Choosing N-representability conditions beyond P, Q and G: the valence electrons of MnH at 2.25 Å

MnH, with its nuclei 2.25 Å apart along z. We keep 8 electrons in 7 localized ROHF/def2-SVP orbitals of the quintet, and freeze the other 18. Filled in the mean field: 1 = dxy(Mn), 2 = σ(Mn–H). Half filled: 3 = σ*(Mn–H), 4 = dz²(Mn), 5 = dyz(Mn), 6 = dxz(Mn). Empty: 7 = dx²−y²(Mn).

H = Σ h_pq E_pq + ½ Σ (pq|rs)(E_pq E_rs − δ_qr E_ps), where E_pq = a_p†a_q + b_p†b_q, and a and b annihilate up and down electrons. Our bounds are for this finite model, defined by these rounded integrals, with h_pq = h_qp, (pq|rs) = (qp|rs) = (rs|pq) and all others zero. All energies are in millihartree.
h11 = −4626, h22 = −2350, h33 = −2458, h44 = −4560, h55 = −4668, h66 = −4668, h77 = −4595, h23 = −173, h24 = −208, h34 = −416
(11|11) = 855, (11|22) = 273, (11|33) = 360, (11|44) = 763, (11|55) = 796, (11|66) = 796, (11|77) = 812, (22|22) = 434, (22|33) = 221, (22|44) = 279, (22|55) = 281, (22|66) = 281, (22|77) = 272, (33|33) = 315, (33|44) = 363, (33|55) = 367, (33|66) = 367, (33|77) = 359, (44|44) = 824, (44|55) = 801, (44|66) = 801, (44|77) = 758, (55|55) = 873, (55|66) = 805, (55|77) = 790, (66|66) = 873, (66|77) = 790, (77|77) = 841
(12|12) = 2, (13|13) = 6, (14|14) = 36, (15|15) = 34, (16|16) = 34, (17|17) = 18, (23|23) = 37, (24|24) = 6, (25|25) = 3, (26|26) = 3, (27|27) = 2, (34|34) = 22, (35|35) = 8, (36|36) = 8, (37|37) = 6, (45|45) = 24, (46|46) = 24, (47|47) = 36, (56|56) = 34, (57|57) = 33, (67|67) = 33
(11|23) = 46, (11|24) = 34, (11|34) = 81, (22|23) = −72, (22|24) = 13, (22|34) = 13, (33|23) = 24, (33|24) = 9, (33|34) = 22, (44|23) = 43, (44|24) = 41, (44|34) = 94, (55|23) = 44, (55|24) = 39, (55|34) = 91, (55|37) = 2, (55|47) = 17, (66|23) = 44, (66|24) = 39, (66|34) = 91, (66|37) = −2, (66|47) = −17, (77|23) = 45, (77|24) = 33, (77|34) = 80
(12|13) = 3, (12|14) = 1, (13|14) = 4, (13|56) = −2, (14|56) = −17, (15|26) = 2, (15|36) = 3, (15|46) = 9, (15|67) = 15, (16|25) = 2, (16|35) = 3, (16|45) = 9, (16|57) = −15, (23|34) = 4, (24|34) = 9, (25|35) = 2, (25|45) = 2, (25|57) = −2, (26|36) = 2, (26|46) = 2, (26|67) = 2, (27|37) = 3, (27|47) = 1, (35|45) = 4, (35|57) = −3, (36|46) = 4, (36|67) = 3, (37|47) = 4, (45|57) = −9, (46|67) = 9

How cheaply can we bound the energy E of the lowest quintet to within 0.15? The variational 2-RDM (two-electron reduced density matrix) lower bound, or bootstrap, is a semidefinite program. Its unknowns are the one- and two-body moments (expectation values), and it minimizes ⟨H⟩ under conditions that the true state meets. The moments that it finds, the minimizer, need not be those of any state. They can be taken real, and averaged over spin rotations and the changes of orbitals' signs that leave H unchanged. For an open shell, averaging over rotations makes the program smaller but the bound weaker. We start with the sum rules ⟨N⟩ = 8, ⟨E_pq N⟩ = 8⟨E_pq⟩ and ⟨S²⟩ = 6, and with ⟨O†O⟩ ≥ 0 for every O that removes two electrons (the P condition), adds two (Q) or moves one (G). At each step we try further conditions, going on to larger ones, up to a limit, if none gains much. We shortlist them by their results, and from that list keep the cheapest that meets the target, or else the cheapest that gains at least nine tenths as much as the best.

For orbital 1, say, n1 = E11, q1 = n1 − 1, S1 is its spin, and s1 projects on single occupation. A configuration lists the number of electrons in each orbital. The upper bound comes from a trial state, here the lowest quintet eigenvector, at −17271.616. Its main configurations, with their weights rounded down, are 1211111 89.9%, 1202111 7.4%, 1220111 1.5%, 1121111 0.86%, 1112111 0.07%. Numbers are computed in floating point unless they are called proved. Proved bounds are rounded outwards. Unproved energies and gains can be off by 1 in their last digit, as we round them so that they add up. Working uses the printed numbers, an expectation value given without working uses the unrounded moments, and a 0 may be a small number rounded.

Step 1. P, Q and G give −17274.530, which leaves a gap of 2.914. We show a few of the moments, rounded, in units of 10⁻⁴. We mostly pick ones that differ a lot from the trial state's, or that a test below depends on.
moment | meaning | trial state | minimizer
S1·S3 | spin correlation of dxy(Mn) and σ*(Mn–H) | −3279 | −5069
S2·S5 | spin correlation of σ(Mn–H) and dyz(Mn) | −28 | −164
S2·S6 | spin correlation of σ(Mn–H) and dxz(Mn) | −28 | −164
S3·S5 | spin correlation of σ*(Mn–H) and dyz(Mn) | −3138 | −1051
S3·S6 | spin correlation of σ*(Mn–H) and dxz(Mn) | −3138 | −1051
S3·S7 | spin correlation of σ*(Mn–H) and dx²−y²(Mn) | −3282 | −5428
E32 | an electron from σ(Mn–H) to σ*(Mn–H) | 953 | 1053
Against the trial state, the minimizer changes the terms of H that move no electrons by −3.65. Among the others, it saves most on moving an electron from σ(Mn–H) to σ*(Mn–H) (−3.09).

Erdahl's T1 condition is ⟨O†O + OO†⟩ ≥ 0 for any sum O of products of three annihilators. The three-body terms cancel. T2 is like T1, but for products of a creator followed by two annihilators. The negative eigenvalues of the whole T1 matrix, over spin orbitals, add up to −10950 in those units, with most weight on products of the orbitals 137 (15%), 357 (14%), 367 (14%) and 135 (12%). Those of T2 add up to −56954, led by 3†37 (5%), 3†13 (5%), 3†17 (3%) and 1†37 (3%).

To find the numbered tests, we scan thousands of simple inequalities at the minimizer, and pick a few that it breaks, favouring short ones with a large estimated gain.

(1) The spin of σ*(Mn–H) can't pair fully with dxy(Mn) and dx²−y²(Mn) at once. They have spin j ≤ 1, and its product with a spin ½ is at least −(j + 1)/2. So S3·(S1 + S7) ≥ −s3.
⟨s3 + S1·S3 + S3·S7⟩ = 9095 + (−5069) + (−5428) = −1402, which is impossible. The trial state gives 2444. Mixing in 1402/3846 ≈ 36% of the trial state would repair it, so alone it can close at most that much of the gap.

(2) While σ(Mn–H) holds one electron, the other orbitals have spin 3/2 or 5/2, to make 2 in all. Then S2·S = ½(S² + S2² − (S − S2)²) is 3/2 or −1. So S2·S ≥ −s2.
⟨S2·S⟩ = ⟨¾ s2 + S1·S2 + S2·S3 + S2·S4 + S2·S5 + S2·S6 + S2·S7⟩ = ¾(206) + (−162) + (−11) + (−149) + (−164) + (−164) + (−161) = −656.5
⟨s2 + S2·S⟩ = 206 + (−656.5) = −450.5, which is impossible. The trial state gives 2.

T2′ extends T2 by letting each of its two squares add its own single annihilators, on any of the same orbitals, to O. Braces limit O to some orbitals. Three sets in braces give the orbitals for each of O's three factors. Doublet or quartet limits O to that spin. We can ask that a few orbitals have a positive reduced density matrix, with only the electron numbers and spins that the other orbitals can complete. Its higher moments are new unknowns, shared with any other condition on those orbitals. The stability condition is ⟨[O†, [H, O]]⟩ ≥ 0 for every combination O of the E_pq, which keeps N and S and so can't lower the energy.
A condition's cost is its number of Lagrange multipliers: one for an equation or inequality, and r(r + 1)/2 for each spin block with r rows, which makes 3724 for P, Q and G. Its least eigenvalue is that of its matrix at the current minimizer, in the moments' units, with a row for each distinct product of operators. Its gain is the rise in the bound when we add it and solve again. A density matrix has a row for each allowed state. Higher moments are chosen to make the least eigenvalue as large as possible, even where kept conditions share them.
To search for good orbitals for a type of condition, we estimate the gains of many choices, solve with up to three of the most promising, and list the best. Other candidates may just take the orbitals of a numbered test. In all we solve with 17 conditions, and list 10.
condition | cost | least eigenvalue | gain
(2) alone | 1 | – | 0.737
(1) alone | 1 | – | 0.306
(2) for every choice of orbitals | 7 | – | 0.737
density matrix of {1,3,7} | 76 | −79 | 0.411
T2 on {1,7}†{3}{3,4,5,6} | 126 | −770 | 1.051
T1 on {1,3}{3,7}{4,5,6} | 276 | −731 | 1.036
density matrix of {1,3,4,7} | 372 | −38 | 0.955
T2′ on {3,5,7} | 606 | −1095 | 0.310
quartet T2 on {1,2,3,4,7}†{1,7}{2,3,4,7} | 630 | −910 | 0.654
stability condition | 1225 | – | 0.000
Nothing comes from the stability condition, since P, Q and G are the same in any orbitals, so that no rotation of the minimizer can lower its energy. We keep T2 on {1,7}†{3}{3,4,5,6}, and the gap falls to 1.863.

Step 2.
moment | meaning | trial state | minimizer
q1q7 | excess electrons in dxy(Mn) times excess electrons in dx²−y²(Mn) | 0 | −88
S1·S2 | spin correlation of dxy(Mn) and σ(Mn–H) | −33 | −184
S2·S4 | spin correlation of σ(Mn–H) and dz²(Mn) | −37 | −162
S3·S5 | spin correlation of σ*(Mn–H) and dyz(Mn) | −3138 | −2478
E32 | an electron from σ(Mn–H) to σ*(Mn–H) | 953 | 1022

The negative eigenvalues of T1 add up to −2918, led by 334 (8%), 233 (5%), 344 (4%) and 134 (4%). Those of T2 add up to −11184, led by 3†34 (2%), 1†34 (2%), 3†15 (2%) and 3†16 (2%).

(3) The spin of σ(Mn–H) can't pair fully with dxy(Mn), dyz(Mn) and dxz(Mn) at once. They have spin j ≤ 3/2. So S2·(S1 + S5 + S6) ≥ −(5/4) s2.
⟨(5/4) s2 + S1·S2 + S2·S5 + S2·S6⟩ = (5/4)(229) + (−184) + (−179) + (−179) ≈ −256, which is impossible. The trial state gives 27.6.

(4) W = 3 S2·S4 + 2 S2·S5 vanishes unless σ(Mn–H) has an unpaired electron. If only orbital 4 has one too, W ≥ −9/4, and if only 5 has, W ≥ −3/2. If both have, W is 5/4 in the quartet and −5/4 ± ½√7 in the doublets. So, rounding down, W ≥ −(21/8) s2.
⟨(21/8) s2 + 3 S2·S4 + 2 S2·S5⟩ = (21/8)(229) + 3(−162) + 2(−179) ≈ −243, which is impossible. The trial state gives 78.

(5) X = q1 + q7, the electrons in dxy(Mn) and dx²−y²(Mn) less 2, takes integer values, so X² ≥ X.
⟨X⟩ = ⟨q1 + q7⟩ = 77 + 65 = 142
⟨X²⟩ = ⟨2 − s1 − s7 + 2 q1q7⟩ = 20000 − 9900 − 9911 + 2(−88) = 13
⟨½X(X − 1)⟩ = ½(13) − ½(142) = −64.5, which is impossible. The trial state gives 0.

A triangle inequality says that the probabilities of an occupation pattern on three spin orbitals and of its opposite have a nonnegative sum.
We solve with 19 conditions, and list 12.
condition | cost | least eigenvalue | gain
(5) alone | 1 | – | 0.096
(3) alone | 1 | – | 0.172
density matrix of {1,7} | 14 | −13 | 0.096
T1 on {2,3,4} | 37 | −142 | 0.473
density matrix of {2,3,4} | 76 | −18 | 0.898
(4) for every choice of orbitals | 210 | – | 0.215
density matrices of {2,3,4}, {3,4,5}, {3,4,6} and {3,4,7} | 304 | −19 | 0.940
density matrix of {1,2,5,6} | 372 | −2.2 | 0.205
T2′ on {2,3,4} | 606 | −148 | 0.139
all triangle inequalities | 728 | −19 | 0.019
quartet T2 on {2,4}†{1,3,4,5,6,7}{2,3,4,5,6,7} | 903 | −14 | 0.029
stability condition | 1225 | – | 0.000
We keep the density matrix of {2,3,4}, and the gap falls to 0.965.

Step 3.
moment | meaning | trial state | minimizer
S2·S4 | spin correlation of σ(Mn–H) and dz²(Mn) | −37 | −103
S2·S5 | spin correlation of σ(Mn–H) and dyz(Mn) | −28 | −104
S2·S6 | spin correlation of σ(Mn–H) and dxz(Mn) | −28 | −104
S2·S7 | spin correlation of σ(Mn–H) and dx²−y²(Mn) | −33 | −110
E32 | an electron from σ(Mn–H) to σ*(Mn–H) | 953 | 1003

The negative eigenvalues of T1 add up to −1069, led by 134 (4%), 347 (4%), 344 (4%) and 357 (4%). Those of T2 add up to −4146, led by 2†33 (3%), 3†33 (2%), 3†56 (2%) and 3†55 (2%).

(6) The spin of σ(Mn–H) can't pair fully with dxy(Mn), dxz(Mn) and dx²−y²(Mn) at once. They have spin j ≤ 3/2. So S2·(S1 + S6 + S7) ≥ −(5/4) s2.
⟨(5/4) s2 + S1·S2 + S2·S6 + S2·S7⟩ = (5/4)(149) + (−110) + (−104) + (−110) ≈ −138, which is impossible. The trial state gives 22.9.

(7) W = 2 S2·S4 + S2·S7 vanishes unless σ(Mn–H) has an unpaired electron. If only orbital 4 has one too, W ≥ −3/2, and if only 7 has, W ≥ −¾. If both have, W is ¾ in the quartet and −¾ ± ½√3 in the doublets. So, rounding down, W ≥ −(13/8) s2.
⟨(13/8) s2 + 2 S2·S4 + S2·S7⟩ = (13/8)(149) + 2(−103) + (−110) ≈ −74, which is impossible. The trial state gives 45. So alone it can close at most 74/119 ≈ 62% of the gap.

We solve with 18 conditions, and list 12.
condition | cost | least eigenvalue | gain
(7) alone | 1 | – | 0.068
(6) alone | 1 | – | 0.184
density matrix of {2,4,7} | 76 | −3.0 | 0.136
density matrices of {2,3,4}, {3,4,5}, {3,4,6} and {3,4,7} | 304 | −5.4 | 0.042
density matrices of {1,3,6}, {1,4,7}, {3,4,7} and {3,5,6} | 304 | −5.2 | 0.042
density matrix of {1,2,6,7} | 372 | −1.2 | 0.208
quartet T2 on {2,3}†{1,3,5,6,7}{2,3,5,6,7} | 465 | −2.5 | 0.003
T1 on {1,7}{1,5,6,7}{3,5,6,7} | 510 | −30 | 0.062
T2′ on {3,5,6} | 606 | −18 | 0.019
all triangle inequalities | 728 | −2.9 | 0.002
T2 on {1,2,4,7}†{3}{1,2,3,4,7} | 802 | −29 | 0.215
stability condition | 1225 | – | 0.000
The last addition has cut the gain of the density matrices of {2,3,4}, {3,4,5}, {3,4,6} and {3,4,7} from 0.940 to 0.042. We keep the density matrix of {1,2,6,7}, and the gap falls to 0.757.

Step 4.
moment | meaning | trial state | minimizer
S2·S4 | spin correlation of σ(Mn–H) and dz²(Mn) | −37 | −95
S2·S5 | spin correlation of σ(Mn–H) and dyz(Mn) | −28 | −104
S3·S5 | spin correlation of σ*(Mn–H) and dyz(Mn) | −3138 | −2917
E32 | an electron from σ(Mn–H) to σ*(Mn–H) | 953 | 928
E32E34 | electrons from σ(Mn–H) to σ*(Mn–H) and from dz²(Mn) to σ*(Mn–H) | −296 | −430
Against the trial state, the minimizer changes the terms of H that move no electrons by −0.47. Among the others, it saves most on moving an electron from σ(Mn–H) to σ*(Mn–H) (−1.69).

The negative eigenvalues of T1 add up to −809, led by 135 (5%), 113 (4%), 455 (4%) and 156 (4%). Those of T2 add up to −3236, led by 2†33 (4%), 3†33 (3%), 5†13 (2%) and 5†37 (2%).

(8) W = 2 S2·S5 + S2·S4 vanishes unless σ(Mn–H) has an unpaired electron. If only orbital 5 has one too, W ≥ −3/2, and if only 4 has, W ≥ −¾. If both have, W is ¾ in the quartet and −¾ ± ½√3 in the doublets. So, rounding down, W ≥ −(13/8) s2.
⟨(13/8) s2 + 2 S2·S5 + S2·S4⟩ = (13/8)(135) + 2(−104) + (−95) ≈ −84, which is impossible. The trial state gives 59. So alone it can close at most 84/143 ≈ 59% of the gap.

We solve with 27 conditions, and list 12. From a long list like this one we also drop some at random, but never the best of all.
condition | cost | least eigenvalue | gain
(8) alone | 1 | – | 0.077
density matrix of {4,5,7} | 76 | −1.7 | 0.015
T2 on {5,6}†{1,7}{3,7} | 126 | −35 | 0.027
density matrices of {1,3,5} and {1,4,7} | 152 | −3.0 | 0.019
quartet T2 on {2,3,5}†{2,4,5}{3,4,5} | 171 | −3.8 | 0.008
(8) for every choice of orbitals | 210 | – | 0.144
density matrix of {2,3,4,5} | 372 | −2.4 | 0.265
T1 on {3,5}{5,6}{1,4,5,7} | 380 | −33 | 0.039
T2′ on {1,4,7} | 606 | −10 | 0.014
T1 on {1,3,4,5,7} | 875 | −38 | 0.031
quartet T2 on {2,3,4,5,7} | 1275 | −5.0 | 0.017
T1 on {1,3,4,5,6,7} | 2695 | −41 | 0.077
We keep the density matrix of {2,3,4,5}, and the gap falls to 0.492.

Step 5.
moment | meaning | trial state | minimizer
q3q6 | excess electrons in σ*(Mn–H) times excess electrons in dxz(Mn) | 0 | 20
S1·S3 | spin correlation of dxy(Mn) and σ*(Mn–H) | −3279 | −3458
S3·S6 | spin correlation of σ*(Mn–H) and dxz(Mn) | −3138 | −2938
E32 | an electron from σ(Mn–H) to σ*(Mn–H) | 953 | 916
E63² | a pair from σ*(Mn–H) to dxz(Mn) | 0 | −8

The negative eigenvalues of T1 add up to −845, led by 135 (7%), 357 (7%), 156 (6%) and 157 (5%). Those of T2 add up to −3114, led by 2†33 (2%), 5†37 (2%), 7†35 (2%) and 5†13 (2%).

(9) An orbital that is empty or doubly occupied acts as a spin ½ (Anderson's pseudospin), which adding a pair flips. W = ¼[(n3 − 1)(n6 − 1) − (E36² + E63²)] is a product of the pseudospins of σ*(Mn–H) and dxz(Mn). It is ¼ or −¾ if neither is singly occupied, and otherwise 0. So W ≤ ¼(1 − s6).
⟨¼(1 − s6) − W⟩ = ⟨¼ − ¼ s6 − ¼ q3q6 + ½ E63²⟩ = 2500 − ¼(9993) − ¼(20) + ½(−8) = −7.25, which is impossible. The trial state gives 0.

We solve with 12 conditions, and list 9.
condition | cost | least eigenvalue | gain
(9) for every choice of orbitals | 42 | – | 0.006
(8) for every choice of orbitals | 210 | – | 0.002
density matrices of {1,3,6}, {1,4,7}, {3,4,6} and {3,5,7} | 304 | −7.4 | 0.031
density matrix of {1,2,3,4} | 372 | −0.93 | 0.045
all triangle inequalities | 728 | −7.6 | 0.004
stability condition | 1225 | – | 0.000
T2′ on {1,2,3,4} | 2928 | −20 | 0.041
all of T1 | 6958 | −55 | 0.107
all of T2′ | 74781 | −299 | 0.490
We keep all of T2′, and the gap falls to 0.002.

These five additions cost 75727, and meet the target. Leaving out each addition in turn would lose 0.000, 0.000, 0.000, 0.000 and 0.490. So the density matrix of {1,2,6,7}, the costliest that the target can spare, could now be dropped, which would save 372 and leave a gap of 0.002. For comparison, P, Q and G would leave 1.188 with all of T1 at a cost of 6958, or 0.025 with all of T2′ at a cost of 74781.

For the member of the multiplet with Sz = S, which S₊ annihilates, instead of the average over rotations, P, Q and G alone would cost 10675 and leave an energy gap of 0.000.

For the conditions that we kept, the Lagrange multipliers write H as a constant plus terms with nonnegative expectation values (a sum-of-squares certificate, too long to print). Rounding them and the trial state, checking in exact arithmetic and rounding the result outwards proves −17271.618 ≤ E ≤ −17271.616.
Evaluating the certificate in the trial state shows where the remaining gap is, rounded so as to add up: 0.002 in all of T2′. The other conditions have under 0.001 each.